Γ₈⊗(e + t₂) Jahn–Teller model with anharmonicity: bounds on ⟨N⟩

An electronic quartet is coupled to five degenerate vibrations aᵢ through Hermitian 4×4 matrices with ΓᵢΓₖ + ΓₖΓᵢ = 2δᵢₖ. Their number of quanta, N = Σaᵢ†aᵢ, has no cut-off, and in units of one quantum
H = N + 0.5N(N − 1) + 0.4ΣᵢΓᵢ(aᵢ + aᵢ†).
Enclose ⟨N⟩ in the lowest of the states that H connects to a state of one quantum that ΣΓᵢaᵢ annihilates.

Bounds are rounded outwards (lower ones down, upper ones up), and pivots are rounded down. Widths come from the printed numbers.

With A = ΣΓᵢaᵢ, anticommutation gives AA† + A†A = 2N + 5. So repeated A† generates a chain from N = 1, along which A†A takes the values 0, 7, 2, 9, 4, …. In this chain d(n) = ⟨n|H|n⟩ and β(n) = ⟨n−1|H|n⟩², counting sites from 0.
d(2j) = (2j+1) + 0.5(2j+1)(2j) = 2j² + 3j + 1, β(2j) = 0.16(2j).
d(2j+1) = (2j+2) + 0.5(2j+2)(2j+1) = 2j² + 5j + 3, β(2j+1) = 0.16(2j+7).
Thus d = 1, 3, 6, 10, 15, 21, 28, 36, … and β = 0, 1.12, 0.32, 1.44, 0.64, 1.76, 0.96, 2.08, ….

The lowest state is a trial state for H + εN, whose lowest level therefore obeys E(ε) ≤ E(0) + ε⟨N⟩. So E(0) is needed from above, and E(±ε) from below. The state ψ = (200, −88, 9, −1) has Σψ² = 47826 and Σdψ² = 40000 + 23232 + 486 + 10 = 63728, and the links subtract 2(17600√1.12 + 792√0.32 + 9√1.44) ≥ 38169.8, so ⟨H⟩ ≤ (63728 − 38169.8)/47826 ≤ 0.5344. Its own value of N, (40000 + 15488 + 243 + 4)/47826 ≈ 1.17, is no bound.

For ε = 0.05, d(2j) = 2j² + 3.1j + 1.05 and d(2j+1) = 2j² + 5.1j + 3.1. For any weight q > 0, a link can lower the energy by at most qψ(n)² + (β/q)ψ(n−1)², by a completed square. So H ≥ diag R, with R(n) = d(n) − q(n) − β(n+1)/q(n+1) and q(0) = 0. The weights q(2j) = 2.5(2j) and q(2j+1) = 2j+7 give
R(2j) = 2j² + 3.1j + 1.05 − 2.5(2j) − 0.16 = 2j² − 1.9j + 0.89,
R(2j+1) = 2j² + 5.1j + 3.1 − (2j+7) − 0.064 = 2j² + 3.1j − 3.964.
Beyond site 3, R(n) ≥ R(4) = 5.09 ≥ x = 0.5924, so there the pivots of H − x, eliminated inwards by p(n) = d(n) − x − β(n+1)/p(n+1), are at least q(n). From q(4) = 10, rounding down:
p(3): 9.6076 − 0.64/10 → 9.5436
p(2): 5.5576 − 1.44/9.5436 → 5.4067
p(1): 2.5076 − 0.32/5.4067 → 2.4484
p(0): 0.4576 − 1.12/2.4484 → 0.0001
All are positive, so E(0.05) ≥ 0.5924.

For ε = −0.05, d(2j) = 2j² + 2.9j + 0.95 and d(2j+1) = 2j² + 4.9j + 2.9. The same q gives R(2j) = 2j² − 2.1j + 0.79 and R(2j+1) = 2j² + 2.9j − 4.164. Beyond site 3, R(n) ≥ R(4) = 4.59 ≥ x = 0.4758, and from q(4) = 10:
p(3): 9.3242 − 0.64/10 → 9.2602
p(2): 5.3742 − 1.44/9.2602 → 5.2186
p(1): 2.4242 − 0.32/5.2186 → 2.3628
p(0): 0.4742 − 1.12/2.3628 → 0.0001
So E(−0.05) ≥ 0.4758.

Hence ⟨N⟩ ≥ (0.5924 − 0.5344)/0.05 = 1.16 and ⟨N⟩ ≤ (0.5344 − 0.4758)/0.05 = 1.172. With more digits in the energies, and ⟨N⟩ ≈ 1.17 as the scale:
last site kept | ε | lower | upper | width/⟨N⟩
1 | ±0.1 | 1.05 | 1.27 | 0.19
1 | ±0.01 | 0.14 | 2.19 | 1.8
1 | ±0.001 | −9.1 | 11.4 | 18
3 | ±0.1 | 1.160 | 1.171 | 0.0094
3 | ±0.01 | 1.1649 | 1.1664 | 0.0013
3 | ±0.001 | 1.1636 | 1.1676 | 0.0034
5 | ±0.1 | 1.160 | 1.171 | 0.0094
5 | ±0.01 | 1.1651 | 1.1662 | 9.4e-4
5 | ±0.001 | 1.16558 | 1.16569 | 9.4e-5

The curvature −E″(0) ≈ 0.10 adds about 0.10|ε| to the width at small ε, while errors in the energies are divided by |ε|. From the row with last site 5 and ε = ±0.001, 1.16558 ≤ ⟨N⟩ ≤ 1.16569.